⁴³Sc in the f7/2–p3/2 shell model with a Gaussian force

⁴³Sc is modelled as one proton and two neutrons outside an inert ⁴⁰Ca core, in the finite basis of the orbits 0f7/2 and 1p3/2 at ε = 0 and 2.1 MeV. They interact only through the force v exp(−r₁₂²/b²), for oscillator orbitals of length b, with v = −36, −24, −6 and 15 MeV in triplet-even, singlet-even, triplet-odd and singlet-odd states. Bound the ground-state energy E, the lowest of 90 levels.

Bounds are rounded outwards (lower ones down, upper ones up). Gaps come from the printed numbers.

Diagonal elements of the interaction V, in MeV:
f7/2–f7/2, J = 0…7: −1.77, −0.82, −0.86, −0.80, −0.46, −0.90, −0.36, −2.33
f7/2–p3/2, J = 2…5: −0.58, −1.04, −0.44, −2.30 (T = 0) and −1.09, −0.33, −0.47, −0.22 (T = 1)
p3/2–p3/2, J = 0…3: −1.55, −1.09, −0.61, −2.10
Between J = 0 pairs in f7/2, p3/2, V ≈ [−1.77, −0.55; −0.55, −1.55].

Average over all determinants of protons (f7/2)¹, neutrons (f7/2)². Pair counts times means of the unrounded V, isospin 0 then 1, are (9/8)·(−1.467) + 1.875·(−0.531) for f7/2–f7/2. With Σε = 0, this centroid gives E ≤ −2.64.

H is the sum over 3 pairs of V + (ε₁ + ε₂)/2, whose lowest eigenvalues, with their (J, T), are at least −2.329 (7, 0), −1.890 (0, 1), −1.829 (5, 0) and −1.169 (3, 0). So E ≥ 3·(−2.329) ≥ −6.99.

Minimizing ⟨H⟩ over two-body density matrices that obey necessary conditions gives a lower bound. Coupled to good angular momentum, the matrix has 30 entries, with ⟨T²⟩ ≥ 3/4. D, Q and G require ⟨O†O⟩ ≥ 0 for O = aa, a†a† and a†a, and T1 and T2 require ⟨O†O + OO†⟩ ≥ 0 for a†a†a† and a†a†a, in blocks labelled by the rank and isospin of O. Where a row's optimum clearly violates a block not yet imposed, one is named.
conditions | blocks, largest size | E ≥ | gap | violated eigenvalue | time
D | 12, 3 | −6.33 | 60% | G(1, 1): −0.022 | 10 ms
DQ | 24, 3 | −6.33 | 60% | G(1, 1): −0.022 | 20 ms
DG | 28, 4 | −6.16 | 53% | T2(7/2, 1/2): −0.080 | 30 ms
DQG | 40, 4 | −6.16 | 53% | T2(7/2, 1/2): −0.080 | 30 ms
+T1 | 58, 12 | −6.16 | 53% | T2(7/2, 1/2): −0.080 | 70 ms
+T2 | 79, 34 | −5.67 | 32% | – | 0.3 s
From above, Hartree–Fock (70 ms) gives −4.26 and diagonalization (90 states, 9 ms) gives −4.94. So −5.67 ≤ E ≤ −4.94 MeV, with the lower bound from the +T2 row, whose own certificate isn't printed. Gaps to that upper bound are shares of 2.30 MeV, the trial state's gain below the centroid.

In the trial state, the DQG certificate's squares make up its gap of 1.22 MeV (G 53%, D 47%). Of its 16 G blocks, this matters most. Listed, from unrounded values, are the lowest eigenvalue at the DQ optimum, the MeV lost if the block is dropped, its squares' value in the trial state, and the main transitions in its leading square.
block | eigenvalue | loss | value | transitions
(1, 1) | −0.02 | 0.11 | 0.62 | 73% f7/2→f7/2, 27% p3/2→p3/2

The orbits' occupations (uncertified), and the number of pairs in the fullest J = 0 isotriplet, with I the total spin:
optimum | f7/2 | p3/2 | pairs | ⟨I²⟩
DQ | 2.93 | 0.07 | 1.50 | 37.6
DQG | 2.90 | 0.10 | 1.50 | 30.6
+T1 | 2.90 | 0.10 | 1.50 | 30.6
+T2 | 2.90 | 0.10 | 1.32 | 19.8
Hartree–Fock | 3.00 | 0 | 0.38 | 22.8
diagonalization | 2.91 | 0.09 | 0.93 | 15.8

Neighbouring nuclei, with the same H, have these two lower bounds and upper bound:
nucleus | DQG | +T2, proton number fixed exactly | E ≤
⁴²Sc | −2.33 | −2.33 | −2.32
⁴³Sc | −6.16 | −5.19 | −4.94
⁴⁴Sc | −9.06 | −7.83 | −7.02
⁴⁵Sc | −12.25 | −10.58 | −10.20
For ⁴³Sc itself, fixing the proton number sharpens the result to E ≥ −5.19 MeV. Removing a neutron from ⁴³Sc changes E by 2.61 to 2.87 MeV. E(⁴²Sc) + E(⁴⁴Sc) − 2E(⁴³Sc) is between −0.28 and 1.04, which leaves its sign open.